Completing the square for H₆⁵⁺ as a trigonal prism

Nuclei 1–3 (charge 1) are at height z = 0.48, 0.48 from the z axis, at azimuths 0°, 120° and 240°; nuclei 4–6 (charge 1) are at height z = −0.48, 0.48 from the z axis, at azimuths 0°, 120° and 240°. They are held fixed. An electron in ℝ³, at distances r₁, …, r₆ from them, has H = −½Δ − 1/r₁ − … − 1/r₆ in atomic units. We bound its ground energy E from below by an inequality that holds point by point.

Bounds are rounded outwards (lower ones down, upper ones up), and the proved floor on W also leaves a small margin. Gaps, and the percentages of them closed, come from the printed numbers.

For any real vector field F, ‖∇ψ + Fψ‖² ≥ 0 shows that E is at least the infimum of W = V + ½div F − ½|F|², V being H's potential. With unit vectors uᵢ pointing away from the nuclei, div uᵢ = 2/rᵢ. So F = u₁ + u₂ + u₃ + u₄ + u₅ + u₆ cancels V exactly, but reaches |F| = 6 far away and proves only E ≥ −18.

The point group D₃h makes all 6 sites equivalent. The distances are
site | to 1 | to 2 | to 3 | to 4 | to 5 | to 6
1 | 0 | 0.831 | 0.831 | 0.96 | 1.27 | 1.27

Keep those cusps but let F = Σ fᵢuᵢ weaken with tᵢ = rᵢ/(rᵢ + 0.8). Then V + ½div F = Σ [(fᵢ − Zᵢ)/rᵢ + ½uᵢ·∇fᵢ], Zᵢ being the charges. Tuning the coefficients, and then searching among round ones nearby, gives
f₁ = 1 − 1.4t₁ − 2.1t₁² + 0.8t₁(t₂+t₃) + t₁t₄ + 0.2t₁(t₅+t₆),
and the others by symmetry. Far away every t is 1, so Σ fᵢ = 6×0.5 = 3 and W = −4.5. At some nearer points, in floating point, with W from the two rounded columns before it:
point | all tᵢ | all fᵢ | V + ½div F | ½F² | W
centroid | 0.46 0.46 0.46 0.46 0.46 0.46 | 0.55 0.55 0.55 0.55 0.55 0.55 | −6.095 | 0.000 | −6.095
midway 1–2 | 0.34 0.34 0.47 0.57 0.57 0.60 | 0.77 0.77 0.52 0.35 0.35 0.31 | −5.186 | 0.644 | −5.830
midway 1–4 | 0.38 0.55 0.55 0.38 0.55 0.55 | 0.73 0.41 0.41 0.73 0.41 0.41 | −5.144 | 0.761 | −5.905
midway 1–5 | 0.44 0.44 0.52 0.44 0.44 0.52 | 0.59 0.59 0.44 0.59 0.59 0.44 | −5.806 | 0.262 | −6.068
0.8 beyond 1, seen from the centroid | 0.50 0.65 0.65 0.67 0.72 0.72 | 0.77 0.45 0.45 0.40 0.34 0.34 | −2.196 | 3.391 | −5.587
At a nucleus W stays finite, but can depend on the direction of approach: −5.20 ± 0.53 at 1. The lowest value that a search finds is −6.150, at the distances 1.2, 0.73, 0.73, 1.2, 0.74, 0.74 from the nuclei. Points prove nothing between them, so interval arithmetic covers space, up to symmetry, with about 30000 boxes, and proves W ≥ −6.16 in all of them and beyond. Hence E ≥ −6.16.

W is concave in the coefficients, so tuning them is a convex problem. The proved floors below come from unrounded coefficients, tuned with a penalty on their size and a margin far away to spare boxes; the last column is the optimum without those, on sample points and uncertified. If ten million boxes give no proof, the penalty is raised, and the table counts only the last try. Gaps are measured from the top of −5.92367 ≤ E ≤ −5.92294, which 19 Sturmian shells give in 2.7 s.
terms in fᵢ | coefficients | E ≥ | gap/(−E) | boxes | time | optimum
tᵢ | 1 | −8.78 | 48% | 1000 | 0.2 s | −8.75
up to tᵢ² | 2 | −7.73 | 31% | 3000 | 0.3 s | −7.65
up to tᵢ⁴ | 4 | −6.72 | 13% | 20000 | 0.6 s | −6.71
up to tᵢ², tᵢtⱼ | 5 | −6.12 | 3.3% | 50000 | 1.0 s | −6.09
up to tᵢ³, tᵢtⱼ | 6 | −5.999 | 1.3% | 300000 | 4.7 s | −5.992
up to tᵢ⁴, tᵢtⱼ, tᵢ²tⱼ, tᵢtⱼ² | 13 | −5.95 | 0.46% | 2000000 | 15 s | −5.948

From the optimum −7.65, two more powers of tᵢ close 54% of the gap, and the products tᵢtⱼ instead close 90%. Leaving out one product and its symmetric partners lowers the optimum −6.09 to −6.21 for t₁t₂ (0.831 apart) and −6.16 for t₁t₄ (0.96 apart), but widens the fourth row's optimal gap by under a fifth for t₁t₅ (1.27 apart).